Magnetization curves of an Ising model on the stacked triangular lattice, with J₁, J₂, J₃ and J₄

The infinite stacked triangular lattice consists of the integer points (x, y, z), with metric R² = x² + xy + y² + 2z². Each site has a spin σ = ±1, and H = Σ J σᵢσⱼ, counting each pair once, with couplings labelled by symmetry class.

class | R² | example | pairs per site
1 | 1 | (0,0,0) to (1,0,0) | 3
2 | 2 | (0,0,0) to (0,0,1) | 1
3 | 3 | (0,0,0) to (1,0,1), Δz = ±1 | 6
4 | 4 | (0,0,0) to (2,0,0) | 3

Bound the least energy per site E₀ at each magnetization M from 0 to 1, for (J₁, J₂, J₃, J₄) = (12, 1, 2, 3), (8, 3, 1, 2), (8, 3, 1, −1), (6, 2, 1, −5) and (3, 2, 2, −2).

With spatial averages M = ⟨σ⟩ and C = ⟨σᵢσⱼ⟩, the energy per site is E = 3J₁C₁ + J₂C₂ + 6J₃C₃ + 3J₄C₄. An inequality that holds in every state of a small cluster can be averaged over all the cluster's symmetry images. That makes it a linear constraint on these moments in any configuration, periodic or not. Below, a, b, c, … are the values on a cluster's sites, in order, and brackets give the classes of their pairs. Coexisting domains of two structures attain the chord between their points (M, E). Kanamori's method proves a chord to be E₀ by writing E minus the chord as a sum of nonnegative terms.

For (12, 1, 2, 3), E = 36C₁ + C₂ + 12C₃ + 9C₄. A search of periodic cells suggests these structures, with moments (M, C₁, C₂, C₃, C₄):
I: σ = −1 only where 2x − 2y + 3z ≡ 0, 1, 4 mod 6 (6-site cell); (0, −1/3, 1/3, −1/3, −1/3); E = −56/3
II: σ = −1 only where x − y ≡ 0 mod 3 (3-site cell); (1/3, −1/3, 1, −1/3, −1/3); E = −18
III: σ = −1 only where 2x − 2y + 3z ≡ 0 mod 6 (6-site cell); (2/3, 1/3, 1/3, 1/3, 1/3); E = 58/3
IV: σ = +1 everywhere; (1, 1, 1, 1, 1); E = 58

On the equilateral triangle a (0,0,0), b (2,0,0), c (0,2,0) [all pairs in class 4], ⟨(a+b+c)²⟩ = 3 + 6C₄ ≥ 1, as the sum is odd, so L₁ = 1 + 3C₄ ≥ 0.
On the triangle a (0,0,0), b (0,1,0), c (1,0,1) [ab in class 1; ac, bc in 3], (a+b+c)² ≥ 1 gives L₂ = 1 + C₁ + 2C₃ ≥ 0.
On (0,0,0), (1,0,0), (0,1,0) [all pairs in class 1], (a+b+c)² ≥ 1 gives L₃ = 1 + 3C₁ ≥ 0.
On a (0,0,0), b (1,0,0), c (0,1,0), d (0,0,1), e (1,0,1), f (0,1,1) [ab, ac, bc, de, df, ef in 1; ad, be, cf in 2; ae, af, bd, bf, cd, ce in 3], ⟨(a+b+c+d+e+f−1)²⟩ = 7 − 12M + 12C₁ + 6C₂ + 12C₃ ≥ 1, so L₄ = 1 − 2M + 2C₁ + C₂ + 2C₃ ≥ 0.
Chord I–II is exact, as E − (2M − 56/3) = 3L₁ + 5L₂ + (29/3)L₃ + L₄ ≥ 0.
On (0,0,0), (2,0,0) [in class 4], L₅ = ⟨(1−a)(1−b)⟩ = 1 − 2M + C₄ ≥ 0.
On (0,0,0), (1,0,1) [in class 3], L₆ = ⟨(1−a)(1−b)⟩ = 1 − 2M + C₃ ≥ 0.
On (0,0,0), (1,0,0) [in class 1], L₇ = ⟨(1−a)(1−b)⟩ = 1 − 2M + C₁ ≥ 0.
On the sites of L₄, ⟨(a+b+c+d+e+f−3)²⟩ = 15 − 36M + 12C₁ + 6C₂ + 12C₃ ≥ 1, so L₈ = 7 − 18M + 6C₁ + 3C₂ + 6C₃ ≥ 0.
Chord II–III is exact, as E − (112M − 166/3) = 9L₅ + 10L₆ + 34L₇ + (1/3)L₈ ≥ 0.
On (0,0,0), (0,0,1) [in class 2], L₉ = ⟨(1−a)(1−b)⟩ = 1 − 2M + C₂ ≥ 0.
Chord III–IV is exact, as E − (116M − 58) = 9L₅ + 12L₆ + 36L₇ + L₉ ≥ 0.

So in a field, with energy E − hM, M = 0 for 0 < h < 2, M = 1/3 for 2 < h < 112, M = 2/3 for 112 < h < 116 and M = 1 for h > 116. A linear program at fixed M also bounds E₀, starting from the range that the one-site moment leaves each term alone (Fréchet's inequalities). The table gives its bound at the M of I, II and III as larger clusters are admitted, and the worst gap there, relative to the 220/9 by which II beats a random arrangement with the same M, which has E = 58/9.

M | 0 | 1/3 | 2/3 | gap
each term alone (Fréchet) | −58 | −58/3 | 58/3 | 161%
plus L on ≤ 3 sites | −20 | −58/3 | 58/3 | 5.5%
plus L on ≤ 6 sites | −56/3 | −18 | 58/3 | 0

For (8, 3, 1, 2), E = 24C₁ + 3C₂ + 6C₃ + 6C₄. The candidates are:
V: σ = −1 only where 2x + y + 2z ≡ 0, 1 mod 4 (4-site cell); (0, −1/3, −1, 1/3, −1/3); E = −11
VI: σ = −1 only where x − y − z ≡ 0 mod 3 (3-site cell); (1/3, −1/3, −1/3, 1/3, −1/3); E = −9
III: M = 2/3, E = 13
IV: M = 1, E = 39

Chord V–VI is exact, as E − (6M − 11) = 2L₁ + 6L₃ + 3L₄ ≥ 0.
Chord VI–III is exact, as E − (66M − 31) = 6L₅ + 18L₇ + L₈ ≥ 0.
Chord III–IV is exact, as E − (78M − 39) = 6L₅ + 6L₆ + 24L₇ + 3L₉ ≥ 0.
So M = 0 for 0 < h < 6, M = 1/3 for 6 < h < 66, M = 2/3 for 66 < h < 78 and M = 1 for h > 78.

For (8, 3, 1, −1), E = 24C₁ + 3C₂ + 6C₃ − 3C₄. The candidates are:
VII: σ = −1 only where y + z ≡ 0 mod 2 (2-site cell); (0, −1/3, −1, 1/3, 1); E = −12
VI: M = 1/3, E = −6
VIII: σ = −1 only at (0,0,0), (0,1,1), (1,0,2), with periods (2,0,0), (0,2,0), (0,0,3) (12-site cell); (1/2, 0, 0, 1/3, 1); E = −1
IX: σ = −1 only at (0,0,0), with periods (2,0,0), (0,2,0), (0,0,2) (8-site cell); (3/4, 1/2, 1/2, 1/2, 1); E = 27/2
IV: M = 1, E = 30

On a (0,0,0), b (1,0,0), c (2,0,0), d (0,1,0), e (1,1,0), add these lines, whose means follow the arrows:
  −(a + c) − 2(b + d + e) → −8M
  2(ad + bd + be + ce + de) + ab + bc → 12C₁
  −2ac → −2C₄
Over 2⁵ states the least sum is −6, so L₁₀ = 3 − 4M + 6C₁ − C₄ ≥ 0.
Chord VII–VI is exact, as E − (18M − 12) = 3L₄ + 3L₁₀ ≥ 0.
Chord VI–VIII is exact, as E − (30M − 16) = L₈ + 3L₁₀ ≥ 0.
On a (0,0,0), b (1,0,0), c (2,0,0), d (0,1,0), e (1,1,0), f (0,0,1), g (1,0,1), k (0,1,1), l (1,1,1), add:
  −c − 4a − 5(b + d + e + f + g + k + l) → −40M
  2ad + ab + bd + be + ce + de + fg + fk + gk + gl + kl → 12C₁
  af + bg + dk + el → 4C₂
  2ak + ag + bf + bk + bl + cl + df + dg + dl + eg + ek → 12C₃
  −3ac → −3C₄
  fl − cd → 0, in a further class 3′, with R² = 3
  ef − ck → 0, in a further class 5, with R² = 5
Over 2⁹ states the least sum is −19, so L₁₁ = 19 − 40M + 12C₁ + 4C₂ + 12C₃ − 3C₄ ≥ 0.
Chord VIII–IX is exact, as E − (58M − 30) = 18L₇ + L₉ + (1/2)L₁₁ + (3/2)(1 − C₄) ≥ 0.
Chord IX–IV is exact, as E − (66M − 36) = 6L₆ + 24L₇ + 3L₉ + 3(1 − C₄) ≥ 0.
So M = 0 for 0 < h < 18, M = 1/3 for 18 < h < 30, M = 1/2 for 30 < h < 58, M = 3/4 for 58 < h < 66 and M = 1 for h > 66. At M = 0 the linear program's bound, with Fréchet's inequalities always kept, drops from −12 to −16 without L₄. No other single L matters there.

For (6, 2, 1, −5), E = 18C₁ + 2C₂ + 6C₃ − 15C₄. The candidates are:
VII: M = 0, E = −21
X: σ = −1 only at (0,0,0), (1,0,0), (1,1,1), with periods (2,0,0), (0,2,0), (0,0,2) (8-site cell); (1/4, −1/6, −1/2, 1/6, 1); E = −18
XI: σ = −1 only at (0,0,0), with periods (0,0,1), (2,0,0), (0,2,0) (4-site cell); (1/2, 0, 1, 0, 1); E = −13
IX: M = 3/4, E = −2
IV: M = 1, E = 11

On the sites of L₁₁, add:
  −(a + b + d + e + f + g + k + l) → −8M
  2ad + ab + bd + be + ce + de + fg + fk + gk + gl + kl → 12C₁
  af + bg + dk + el → 4C₂
  2ak + ag + bf + bk + bl + cl + df + dg + dl + eg + ek → 12C₃
  −4ac → −4C₄
  fl − cd → 0, in class 3′
  ef − ck → 0, in class 5
Over 2⁹ states the least sum is −8, so L₁₂ = 2 − 2M + 3C₁ + C₂ + 3C₃ − C₄ ≥ 0.
Chord VII–X is exact, as E − (12M − 21) = 2L₁₀ + 2L₁₂ + 11(1 − C₄) ≥ 0.
On the sites of L₁₁, add:
  −3(a + b + d + e + f + g + k + l) → −24M
  2ad + ab + bd + be + ce + de + fg + fk + gk + gl + kl → 12C₁
  af + bg + dk + el → 4C₂
  2ak + ag + bf + bk + bl + cl + df + dg + dl + eg + ek → 12C₃
  −4ac → −4C₄
  fl − cd → 0, in class 3′
  ef − ck → 0, in class 5
Over 2⁹ states the least sum is −12, so L₁₃ = 3 − 6M + 3C₁ + C₂ + 3C₃ − C₄ ≥ 0.
Chord X–XI is exact, as E − (20M − 23) = 2L₁₀ + 2L₁₃ + 11(1 − C₄) ≥ 0.
Chord XI–IX is exact, as E − (44M − 35) = 12L₇ + (1/2)L₁₁ + (27/2)(1 − C₄) ≥ 0.
Chord IX–IV is exact, as E − (52M − 41) = 6L₆ + 18L₇ + 2L₉ + 15(1 − C₄) ≥ 0.
So M = 0 for 0 < h < 12, M = 1/4 for 12 < h < 20, M = 1/2 for 20 < h < 44, M = 3/4 for 44 < h < 52 and M = 1 for h > 52. At M = 0 the linear program's bound drops from −21 to −67/3 without L₁₂. No other single L matters there.

For (3, 2, 2, −2), E = 9C₁ + 2C₂ + 12C₃ − 6C₄. The candidates are:
XII: σ = −1 only where z ≡ 0 mod 2 (2-site cell); (0, 1, −1, −1, 1); E = −11
XIII: σ = −1 only at (0,0,0), (1,0,0), (1,1,0), with periods (2,0,0), (0,2,0), (0,0,2) (8-site cell); (1/4, 1/2, −1/2, −1/2, 1); E = −17/2
XI: M = 1/2, E = −4
IX: M = 3/4, E = 11/2
IV: M = 1, E = 17

On (0,0,0), (2,0,0), (0,1,0) [ac in 1; bc in 3′; ab in 4], (a−b+c)² ≥ 1 gives 1 + C₁ − C₄ − C₃′ ≥ 0. On the tetrahedron a (0,0,0), b (1,1,0), c (1,0,1), d (0,1,1) [cd in 1; ac, ad, bc, bd in 3; ab in 3′], ⟨(a+b+c+d−1)²⟩ = 5 − 8M + 2C₁ + 8C₃ + 2C₃′ ≥ 1, so 2 − 4M + C₁ + 4C₃ + C₃′ ≥ 0. Adding these two cancels C₃′ and leaves L₁₄ = 3 − 4M + 2C₁ + 4C₃ − C₄ ≥ 0.
Chord XII–XIII is exact, as E − (10M − 11) = 2L₁₂ + (3/2)L₁₄ + (5/2)(1 − C₄) ≥ 0.
Chord XIII–XI is exact, as E − (18M − 13) = 2L₁₃ + (3/2)L₁₄ + (5/2)(1 − C₄) ≥ 0.
Chord XI–IX is exact, as E − (38M − 23) = 6L₆ + 3L₇ + (1/2)L₁₁ + (9/2)(1 − C₄) ≥ 0.
Chord IX–IV is exact, as E − (46M − 29) = 12L₆ + 9L₇ + 2L₉ + 6(1 − C₄) ≥ 0.
So M = 0 for 0 < h < 10, M = 1/4 for 10 < h < 18, M = 1/2 for 18 < h < 38, M = 3/4 for 38 < h < 46 and M = 1 for h > 46. At M = 0 the linear program's bound drops from −11 to −37/3 without L₁₂. No other single L matters there.

The searches whose results were kept took 0.6 s, with candidate clusters and inequalities already listed.